A sum of squares for two coupled anharmonic coordinates

(a) A particle in two dimensions has H = −∇² + V with V = 9x⁴ + x²y² + y⁴/4 + xy + 9y² (ħ²/2m = 1). E₀ is its lowest energy. Enclose E₀ between a sum of squares and a Gaussian.
(b) As in (a), with V = 9x⁴ + x²y² + y⁴/4 + 2xy + 9y².
(c) As in (a), with V = 9x⁴ + x²y² + y⁴/4 + 9xy + 9y².

Bounds are rounded outwards (lower ones down, upper ones up). Gaps and percentages come from the rounded numbers as printed.

(a) For any real vector field W, H = ΣAᵢ†Aᵢ + U with Aᵢ = ∂ᵢ + Wᵢ and U = V + div W − |W|². So E₀ ≥ min U.

W = (5x/2, 5y/2) has div W = 5 and |W|² = 25x²/4 + 25y²/4, so
  U = 9x⁴ + x²y² + y⁴/4 − 25x²/4 + xy + 11y²/4 + 5
    = 9(x² − y²/9 − 25/72)² + (5/36)(y² + 1/5)² + 3(xy + 1/6)² + 2y² + 3673/960
and E₀ ≥ 3673/960 > 3.82.

W = (2x, 3y) has div W = 5 and |W|² = 4x² + 9y², so
  U = 9x⁴ + x²y² + y⁴/4 − 4x² + xy + 5
    = 9(x² − 2/9)² + y⁴/4 + (xy + 1/2)² + 155/36
and E₀ ≥ 155/36 > 4.30.

W = (2x + y/8, x/8 + 3y) has div W = 5 and |W|² = 257x²/64 + 5xy/4 + 577y²/64, so
  U = 9x⁴ + x²y² + y⁴/4 − 257x²/64 − xy/4 − y²/64 + 5
    = 9(x² + y²/24 − 91/384)² + (15/64)(y² − 3/16)² + x²y²/4 + (1/4)(x − y/2)² + 3y²/16 + 2297/512
and E₀ ≥ 2297/512 > 4.48.

Upper bound. Let ψ² be Gaussian with covariance C = [[α, κ], [κ, β]] and mean 0, so that its kinetic energy is tr C⁻¹/4. Here ⟨V⟩ = 27α² + αβ + 2κ² + 3β²/4 + κ + 9β. With α = 1/6, β = 1/6 and κ = 0, E₀ ≤ (3/2 + 3/2) + (3/4 + 1/36 + 1/48 + 3/2) = 763/144 < 5.30.

So 4.48 ≤ E₀ ≤ 5.30, a gap of 16% of the zero-point energy (5.25). Numerically (uncertified) E₀ ≈ 5.252. On the same scale the lower bounds 3.82, 4.30 and 4.48 miss it by 27%, 18% and 15%, and the upper by 0.91%.

(b) W = (5x/2, 5y/2) has div W = 5 and |W|² = 25x²/4 + 25y²/4, so
  U = 9x⁴ + x²y² + y⁴/4 − 25x²/4 + 2xy + 11y²/4 + 5
    = 9(x² − 3/8)² + (1/4)(y² − 1/2)² + x²y² + (1/2)(x + 2y)² + y² + 235/64
and E₀ ≥ 235/64 > 3.67.

W = (2x, 8y/3) has div W = 14/3 and |W|² = 4x² + 64y²/9, so
  U = 9x⁴ + x²y² + y⁴/4 − 4x² + 2xy + 17y²/9 + 14/3
    = 9(x² − 1/4)² + (1/4)(y² − 2/9)² + x²y² + (1/2)(x + 2y)² + 5303/1296
and E₀ ≥ 5303/1296 > 4.09.

W = (2x + y/5, x/5 + 3y) has div W = 5 and |W|² = 101x²/25 + 2xy + 226y²/25, so
  U = 9x⁴ + x²y² + y⁴/4 − 101x²/25 − y²/25 + 5
    = 9(x² + y²/36 − 101/450)² + (35/144)(y² + 26/175)² + x²y²/2 + 19868/4375
and E₀ ≥ 19868/4375 > 4.54.

Upper bound. Here ⟨V⟩ = 27α² + αβ + 2κ² + 3β²/4 + 2κ + 9β. With α = 1/6, β = 1/6 and κ = 0, E₀ ≤ (3/2 + 3/2) + (3/4 + 1/36 + 1/48 + 3/2) = 763/144 < 5.30.

So 4.54 ≤ E₀ ≤ 5.30, a gap of 14% of the zero-point energy (5.25). Numerically (uncertified) E₀ ≈ 5.245. On the same scale the lower bounds 3.67, 4.09 and 4.54 miss it by 30%, 22% and 13%, and the upper by 1.0%.

(c) W = (2x, 2y) has div W = 4 and |W|² = 4x² + 4y², so
  U = 9x⁴ + x²y² + y⁴/4 − 4x² + 9xy + 5y² + 4
    = 9(x² − y²/12 − 7/18)² + (3/16)(y² − 2/9)² + (5/2)(xy + 2/5)² + 3(x + 7y/6)² + 5y²/12 + 301/135
and E₀ ≥ 301/135 > 2.22.

W = (17x/8 + 7y/8, 7x/8 + 23y/8) has div W = 5 and |W|² = 169x²/32 + 35xy/4 + 289y²/32, so
  U = 9x⁴ + x²y² + y⁴/4 − 169x²/32 + xy/4 − y²/32 + 5
    = 9(x² + y²/24 − 59/192)² + (15/64)(y² − 13/120)² + x²y²/4 + (1/4)(x + y/2)² + 3y²/16 + 7963/1920
and E₀ ≥ 7963/1920 > 4.14.

Upper bound. Here ⟨V⟩ = 27α² + αβ + 2κ² + 3β²/4 + 9κ + 9β. With α = 1/6, β = 1/6 and κ = −1/30, E₀ ≤ (25/16 + 25/16) + (3/4 + 3/100 + 1/48 − 3/10 + 3/2) = 6151/1200 < 5.13.

So 4.14 ≤ E₀ ≤ 5.13, a gap of 19% of the zero-point energy (5.19). Numerically (uncertified) E₀ ≈ 5.054. On the same scale the lower bounds 2.22 and 4.14 miss it by 55% and 18%, and the upper by 1.5%.